Seven neutrons in the 0k17/2 shell with a schematic force: bounds on the ground state

Seven neutrons occupy one j = 17/2 orbit, a finite basis of 18 states. In MeV,
H = −2 n₀ + 2 n₂ − 2 n₄ − 2 n₆ − n₈ − 3 n₁₀ + 3 n₁₄ + n₁₆,
where n_J counts the pairs of angular momentum J = 0, 2, …, 16. Bound E, the lowest of the 1,117 levels with any total spin I.

After allowing for any numerical error, bounds are rounded outwards (lower ones down, upper ones up), and the certificate's collected terms down. Gaps and percentages come from the printed numbers.

⟨H⟩ depends only on the mean n_J ≥ 0, so minimizing it under any conditions that every state obeys bounds E from below. There are 7·6/2 = 21 pairs, so E ≥ 21·(−3) = −63. That minimum has n₁₀ = 21.

The square of the rank-k multipole operator (k = 1, …, 17) can't be negative. Recoupled into pairs, it is G_k = 7 + 2 Σ R_k(J) n_J ≥ 0, with R_k(J) = −18{17/2 17/2 J; 17/2 17/2 k} (a 6j symbol). With v particles unpaired (the seniority), the quasi-spin Casimir gives n₀ = (7 − v)(13 − v)/36. The levels divide into 1 with v = 1, 35 with v = 3, 289 with v = 5 and 792 with v = 7, so n₀ ≤ 2.

Of these 18 inequalities the minimum violates seven. Each step imposes the violated one that raises the bound most. Only the closest runners-up are named, and bounds come from the unrounded minima.
1. G₁ = 7 − (646 n₀ + 622 n₂ + 566 n₄ + 478 n₆ + 358 n₈ + 206 n₁₀ + 22 n₁₂ − 194 n₁₄ − 442 n₁₆)/323 is −6.39 there. Imposing G₁ ≥ 0 gives E ≥ −50.26, at n₁₀ ≈ 17.81 and n₁₆ ≈ 3.19. In its place, G₁₃ (which was −7.6) would give −55.15, G₅ (which was −8.1) would give −57.77 and G₂ (which was −7.9) would give −60.10.
2. G₅ ≈ 7 − 2 n₀ − 0.983 n₂ + 0.4206 n₄ + 0.8345 n₆ + 0.0042 n₈ − 0.7209 n₁₀ − 0.0181 n₁₂ + 0.707 n₁₄ − 0.9303 n₁₆ is −8.81 there. Imposing G₅ ≥ 0 gives E ≥ −34.18, at n₆ ≈ 6.00, n₁₀ ≈ 9.29 and n₁₆ ≈ 5.71. In its place, G₁₃ (which was −5.4) would give −38.79, G₂ (which was −4.3) would give −45.70 and G₉ (which was −1.0) would give −47.59.
3. G₉ = 7 − (222870 n₀ − 47265 n₂ − 38985 n₄ + 72885 n₆ − 66921 n₈ + 48371 n₁₀ − 43813 n₁₂ + 78416 n₁₄ + 11084 n₁₆)/111435 is −1.5 there. Imposing G₉ ≥ 0 gives E ≥ −33.25, at n₆ ≈ 4.98, n₁₀ ≈ 9.34, n₁₂ ≈ 1.97 and n₁₆ ≈ 4.72. In its place, G₄ (which was −1.4) would give −33.77.
4. G₁₂ ≈ 7 + 2 n₀ − 1.0065 n₂ + 0.7724 n₄ − 0.6705 n₆ + 0.5802 n₈ − 0.3031 n₁₀ − 0.5584 n₁₂ − 0.0918 n₁₄ − 0.0025 n₁₆ is −0.28 there. Imposing G₁₂ ≥ 0 gives E ≥ −33.13, at n₄ ≈ 0.164, n₆ ≈ 4.97, n₁₀ ≈ 9.24, n₁₂ ≈ 1.76 and n₁₆ ≈ 4.87.
Now all 18 hold. For a certificate, subtract the conditions with rounded multipliers, collect terms, and give all 21 pairs the lowest coefficient:
H ≥ H − 2.01 G₁ − 1.935 G₅ − 0.7298 G₉ − 0.4269 G₁₂
≥ −35.7119 + 6.4958 n₀ + 7.8928 n₂ + 0.1231 n₄ + 0.1234 n₆ + 0.5337 n₈ + 0.1230 n₁₀ + 0.1233 n₁₂ + 0.9775 n₁₄ + 0.1232 n₁₆
≥ −35.7119 + 21·0.1230 ≥ −33.13.
Leaving out one group at a time, the linear program falls to −59.79 without the odd-rank G_k and to −33.25 without the even-rank G_k, and can spare seniority.

Trial states in this sector bound E from above. The one of seniority 1, with n_J ≈ 2.00, 0.63, 1.13, 1.63, 2.13, 2.63, 3.13, 3.63, 4.13, gives E ≤ −3.24. The best vector in 1,117 determinants (50 ms), with n_J ≈ 0.004, 0.22, 1.19, 2.40, 2.38, 6.03, 2.93, 2.13, 3.71, gives E ≤ −17.12. The best vector's excess of 16.01 MeV over −33.13 comes from the certificate's terms (multiplier times value in the unrounded state), led by 1.935·2.95 for G₅ (36%), 0.7298·4.03 for G₉ (18%), 0.8545·2.13 for n₁₄ (11%), 7.7698·0.217 for n₂ (11%) and 0.4269·3.82 for G₁₂ (10%).

For O of the form a†a†a† (T1) or a†a†a (T2), the three-body terms of O†O + OO† ≥ 0 cancel, which leaves 46 matrix conditions on the n_J, of size ≤ 9. Step 4 violates 28, above all T2 at rank 9/2. That one implies 23 n₀ − 30 n₂ + 70 n₄ + 14 n₆ + 90 n₈ − 22 n₁₀ + 31 n₁₄ − 23 n₁₆ ≥ 0, where step 4 has −234, and this cut alone gives −29.15. With all 46, a minimum (uncertified) has n_J ≈ 0.00, 0.00, 0.81, 3.17, 2.03, 6.95, 2.82, 1.28, 3.94.
conditions | E ≥ | gap | time
sum rules | −63.00 | 260% | <1 ms
linear program | −33.13 | 91% | 2 ms
+ T1 | −29.55 | 70% | 30 ms
+ T2 | −23.05 | 34% | 80 ms
Gaps to the upper bound are shares of the 17.67 MeV of binding below 0.55, the mean energy of all states. So −23.05 ≤ E ≤ −17.12 MeV, with the lower bound from the T2 row, whose own certificate isn't printed.

At fixed I, Σ J(J + 1) n_J is fixed too, and each spin gets its own two lower bounds and upper bound. Here are eight of them.
I | levels | linear program | + T1, T2 | E ≤
1/2 | 8 | −33.11 | −22.51 | −10.87
3/2 | 16 | −33.04 | −22.71 | −16.82
5/2 | 24 | −32.91 | −22.95 | −14.74
7/2 | 31 | −32.74 | −23.05 | −16.45
9/2 | 38 | −32.51 | −22.90 | −16.23
11/2 | 43 | −32.24 | −22.67 | −15.43
13/2 | 49 | −31.92 | −22.40 | −17.12
15/2 | 52 | −31.54 | −22.09 | −16.19
The ground state lies at or below −17.12. Run on all 38 possible spins, listed or not, the linear program leaves I ≤ 45/2 for it, the least bound among the rest being −16.84 at I = 47/2. Adding T1 and T2 leaves I ≤ 31/2, the least bound among the rest being −16.86 at I = 33/2.